Quantum bond vibrations in [16]annulene, C₁₆H₁₆

In a Su–Schrieffer–Heeger model without Coulomb terms, 16 π electrons in all, each of spin ½, move on 16 carbon atoms, bonded along 1–2–3–4–5–6–7–8–9–10–11–12–13–14–15–16–1. The one-electron matrix h has −t on each of the 16 bonds, and each t is the coordinate of its own untruncated oscillator, with the potential (t − 1)²/κ and the quantum ω. In units of an unstrained bond's hopping, κ = 1 and ω = 0.2. Enclose the ground energy E, counted from the free oscillators' zero-point energy.

Bounds are rounded outwards (lower ones down, upper ones up), and both terms of a bond's energy are rounded so as to lower it. The tables' gaps come from the printed numbers.

At t = 1, det(x + h) = x²(x − 2)(x + 2)(x² − 2)²(x⁴ − 4x² + 2)². The occupied Hückel levels are −2.000, −1.848, −1.848, −1.414, −1.414, −0.765, −0.765, 0, which before rounding give −20.109. A Lewis structure that doubles 1–16, 2–3, 4–5, 6–7, 8–9, 10–11, 12–13, 14–15, at t = 2, gives E ≤ −8·3 = −24.

At any geometry the electrons' energy is at least −tr|X|, with X = h − μ, and tr|X| ≤ tr(A + XA⁻¹X)/2 for every matrix A > 0. That is quadratic in the t's, so H lies above a set of softened harmonic oscillators. For μ = 0 and a diagonal A, each atom adds −A/2. A bond gains −ct², with c the mean of 1/A on its two atoms, and its ground energy is −c/(1 − κc) + (ω/2)(√(1 − κc) − 1).
A = 2.4, as in McClelland's bound, gives E ≥ −16·1.2 − 16(0.7143 + 0.0237) = −31.008.

From above, relaxing the bonds to t = 1 + κp, with p the bond order, moves the levels to −3.24, −3.00, −3.00, −2.32, −2.32, −1.31, −1.31, −0.46, at an elastic cost of 7.022. From the unrounded levels, that determinant gives E ≤ −26.896, and mixing in states with one phonon and one electron–hole pair gives E ≤ −27.014 (20 ms). The unrounded levels' HOMO–LUMO gap goes from 0 to 0.922. The tables give upper minus lower bound relative to the upper bound's gain over Hückel, here 6.905. The choice A = |X|, with μ at the Fermi level, makes the inequality exact at one geometry. At the relaxed one its diagonal is 2.12, 2.12, 2.12, 2.12, 2.12, 2.12, 2.12, 2.12, 2.12, 2.12, 2.12, 2.12, 2.12, 2.12, 2.12, 2.12. The first row is worked above, and the last bound is a separate certificate with a full matrix A.
A | E ≥ | gap
a number | −31.008 | 58%
|X| with every t ≈ 1.62 | no bound: A is singular | undefined
|X| at the relaxed geometry | no bound: the oscillators are unstable | undefined
optimized (5 ms) | −27.671 | 9.5%

The optimized A leaves frequencies of 0.25, 0.29, 0.29, 0.38, 0.38, 0.48, 0.48, 0.58, 0.58, 0.67, 0.67, 0.73, 0.73, 0.77, 0.77, 0.79 times ω. Against the determinant it loses 0.775, 7.7% of that in the potential's minimum and 92.3% in zero-point energy, while the phonon admixture gains 0.118. Uncertified:
bonds | relaxed t | mean t in the lower bound
1–2, 3–4, 5–6, 7–8, 9–10, 11–12, 13–14, 15–16 | 1.39 | 1.61
1–16, 2–3, 4–5, 6–7, 8–9, 10–11, 12–13, 14–15 | 1.85 | 1.61

one change | range of relaxed t | E ≥, relaxed A | E ≥, optimized A | E ≤ | gap
ω = 0.03 | as above | unstable | −27.017 | −26.915 | 1.5%
ω = 0.3 | as above | unstable | −28.013 | −27.066 | 14%
ω = 0.5 | as above | unstable | −28.635 | −27.158 | 21%
ω = 1 | as above | unstable | −29.998 | −27.344 | 37%
κ = 0.1 | 1.05 to 1.08 | unstable | −21.004 | −20.789 | 32%
κ = 0.2 | 1.10 to 1.15 | unstable | −21.781 | −21.470 | 23%
κ = 0.3 | 1.14 to 1.23 | unstable | −22.537 | −22.153 | 19%
κ = 1.2 | 1.44 to 2.04 | unstable | −29.128 | −28.437 | 8.3%
κ = 1.5 | 1.50 to 2.34 | unstable | −31.327 | −30.601 | 6.9%